Delsarte–Yudin and Cohn–Woo three-point bounds for 21 particles on the sphere S² with the image-screened repulsion 1/r − 1/√(r² + 0.16)

N = 21 classical particles lie on the unit sphere in ℝ³, and r is the chord between two. The energy E sums 1/r − 1/√(r² + 0.16) over all 210 pairs, and E₀ is its minimum.

Bounds are rounded outwards (lower ones down, upper ones up). The percentages that pairs and triples leave or close come from the printed bounds.

Write 1/r − 1/√(r² + 0.16) as f(t), with t = x·y = 1 − r²/2. The zonal polynomials of S² are P₁ = t, P₂ = (3t² − 1)/2, P₃ = (5t³ − 3t)/2, P₄ = (35t⁴ − 30t² + 3)/8, P₅ = (63t⁵ − 70t³ + 15t)/8, P₆ = (231t⁶ − 315t⁴ + 105t² − 5)/16, … By the addition theorem, each structure factor S_k = 1 + (2/21) Σ_pairs P_k(t) is a sum of squares. For h = Σ c_k P_k,
E = 220.5 c₀ − 10.5 h(1) + Σ_pairs (f − h) + 10.5 Σ_(k≥1) c_k S_k,
so E₀ ≥ 220.5 c₀ − 10.5 h(1) if h ≤ f and c₁, c₂, … ≥ 0.

Where should h touch f? The uniform moments are ⟨t^j⟩ = 0, 1/3, 0, 1/5, 0, 1/7, 0, 1/9, … If S₁ to S_m vanished, a particle's 20 partners would have Σ t^j = 21⟨t^j⟩ − 1 = −1, 6, −1, 16/5, −1, 2, −1, 4/3, … up to j = m. Rule m, the Gauss or Radau quadrature for these sums, puts w partners at each root t of a polynomial. As f's derivatives are nonnegative, its Hermite interpolant there is an h ≤ f. Each has c_k ≥ 0, and proves E₀ ≥ 10.5 Σ w f. The last column is the rule's own 1 + Σ w P_(m+1)(t), which no real configuration can make negative. All entries are calculated from the unrounded t and w.
m | polynomial | t (w) | f(t) | lower bound | S_(m+1)
1 | 20t + 1 | −1/20 (20) | 0.02488 | 5.22 | −8.9
2 | (t + 1)(19t − 5) | −1 (4.96), 5/19 (15.04) | 0.009710, 0.04138 | 7.04 | −9.2
3 | 17t² + 2t − 5 | −0.604 (9.84), 0.487 (10.16) | 0.01342, 0.06895 | 8.74 | −5.8
4 | (t + 1)(25t² − 6t − 5) | −1 (2.15), −0.343 (9.99), 0.583 (7.86) | 0.009710, 0.01740, 0.09200 | 9.634 | −5.3
5 | 20t³ + 5t² − 10t − 1 | −0.798 (5.23), −0.097 (8.55), 0.645 (6.21) | 0.01135, 0.02334, 0.1147 | 10.204 | −2.9
6 | (t + 1)(105t³ − 5t² − 45t + 1) | −1 (1.09), −0.642 (5.88), 0.022 (7.48), 0.668 (5.55) | 0.009710, 0.01296, 0.02757, 0.1255 | 10.389 | −0.82
7 | 175t⁴ + 140t³ − 90t² − 60t + 3 | −0.938 (1.9), −0.580 (5.53), 0.047 (7.13), 0.671 (5.45) | 0.01017, 0.01372, 0.02861, 0.1271 | 10.4108 | 4.9
At m = 8, the rule has a root outside (−1, 1). Rule 7 has S₉ = 4.2, S₁₀ = −3.0, S₁₁ = 0.75, S₁₂ = 0.45, S₁₃ = 0.55. Imposing S_k ≥ 0 up to k = 24 gives 10.4218.

For an explicit h of degree 5, round the nodes to −0.8, −0.8, −0.1, −0.1, 0.65, 0.65 (doubled where h is tangent). Calculated unrounded and shown to 5 decimals, f's divided differences are
order 0: 0.01134, 0.01134, 0.02326, 0.02326, 0.1169, 0.1169
order 1: 0.00924, 0.01703, 0.03063, 0.12486, 0.4536
order 2: 0.01112, 0.01943, 0.12564, 0.43832
order 3: 0.01188, 0.07325, 0.4169
order 4: 0.04233, 0.23701
order 5: 0.13426
h = 0.01134 + 0.00924(t + 0.8) + 0.01112(t + 0.8)² + 0.01188(t + 0.8)²(t + 0.1) + 0.04233(t + 0.8)²(t + 0.1)² + 0.13426(t + 0.8)²(t + 0.1)²(t − 0.65)
= 0.02632 + 0.03092t + 0.00704t² + 0.06121t³ + 0.19673t⁴ + 0.13426t⁵
= 0.06801 + 0.12519 P₁ + 0.11711 P₂ + 0.08416 P₃ + 0.04497 P₄ + 0.01705 P₅.
Here f − h = (t + 0.8)²(t + 0.1)²(t − 0.65)² f⁽⁶⁾(ξ)/720 ≥ 0, h(1) = 0.4565 and E₀ ≥ 10.20.

Could real particles follow rule 7? Call its shells A, B, C, D. The polynomials ℓ_a = Σ ℓ_ak P_k that are 1 on shell a and 0 on the others are 0.0488 − 0.3794 P₁ + 0.1621 P₂ − 0.7063 P₃, 0.3664 − 0.149 P₁ + 0.5222 P₂ + 1.4257 P₃, 0.2149 − 0.3255 P₁ − 1.4649 P₂ − 1.0378 P₃, 0.37 + 0.8539 P₁ + 0.7806 P₂ + 0.3184 P₃. Sums of their products would be uniform averages, so a pair in shell c, at t, would carry 21 Σ ℓ_ak ℓ_bk P_k(t)/n_k − ℓ_a(1)δ_bc − ℓ_b(1)δ_ac triangles with the other sides a and b, where n_k = 1, 3, 5, 7 counts harmonics. The table uses the unrounded t and ℓ, and takes each triangle on one of its sides.
ab on c | Gram determinant | count
AA on A | −3.287 | −0.035
AB on A | −2.116 | 0.109
AC on A | −0.678 | −0.235
AD on A | −0.029 | 1.06
BB on A | −1.184 | −0.383
BC on A | −0.167 | 1.611
BD on A | 0.064 | 4.192
CC on A | 0.112 | 5.54
CD on A | −0.391 | 0.21
DD on A | −1.625 | −0.016
BB on B | −0.401 | 0.733
BC on B | 0.356 | 2.358
BD on B | 0.328 | 1.569
CC on B | 0.656 | 1.819
CD on B | 0.174 | 2.396
DD on B | −0.76 | 0.041
CC on C | 0.994 | 1.528
CD on C | 0.548 | 1.71
DD on C | 0.139 | 1.821
DD on D | 0.253 | 2.027
The count is negative for AA on A, AC on A, BB on A and DD on A. The count is positive, although a negative determinant forbids the triangle, for AB on A, AD on A, BC on A, CD on A, BB on B and DD on B.

For three distinct particles x, y, z let u = x·y, v = x·z, p = y·z − uv and q = (1 − u²)(1 − v²). The zonal polynomials of the azimuths about x become Q₀ = 1, Q₁ = p, Q₂ = 2p² − q, Q₃ = 4p³ − 3pq, Q₄ = 8p⁴ − 8p²q + q², Q₅ = 16p⁵ − 20p³q + 5pq², … Averaged over triples, M_k[i, j] = 19⟨u^i v^j Q_k⟩ + ⟨u^(i+j) (1 − u²)^k⟩ is positive semidefinite, by the same addition theorem, and the Gram determinant requires q ≥ p². A semidefinite program adds this up to total degree D, and interval arithmetic verifies its bound.
D | moments | nearest shells t (w) with w > 0.06, uncertified | lower bound | seconds
14 | 146 | …, −0.25 (0.3), −0.06 (3.9), 0.14 (3.5), 0.65 (2.1), 0.68 (3.3) | 10.4275 | 2.0
16 | 203 | …, −0.08 (3.5), 0.13 (3.8), 0.46 (0.3), 0.66 (3.3), 0.7 (1.9) | 10.4500 | 6.7

The best of 1000 numerical descents has, numerically, the point group C2v, 9 kinds of site and the Delaunay coordinations 4 (×1), 5 (×10), 6 (×10), with t from −0.998 to 0.716. Its verified energy gives 10.4500 ≤ E₀ ≤ 10.4975. Pairs alone leave 0.72% of the upper bound. Triples close 7.5% of that at D = 14 and 37.3% at D = 16, leaving 0.45%.

At D = 16 the gain over pairs (uncertified) falls to 93% without M₀, 24% without M₁, 57% without M₂, 57% without M₃, 78% without M₄ and 77% without M₅. It stays above 95% without q ≥ p². These tests don't cover the other constraints. S₁ to S₁₀ are 0, 0.00037, 0.00019, 0.00065, 0.00033, 0.017, 0.29, 5.1, 1.6, 0.20 in the relaxed optimum (where 0 means under 10⁻⁴) and 2.3×10⁻⁶, 9.0×10⁻⁶, 0.00028, 0.011, 0.019, 0.0086, 0.57, 5.0, 0.75, 0.86 in the trial. On the trial, the certificate's slack comes from penalized triangles (71%), M₄ (10%) and smaller terms (19%). No pair's slack can exceed the gap, so interval bounds on it show that a ground state has every r ≥ 0.43.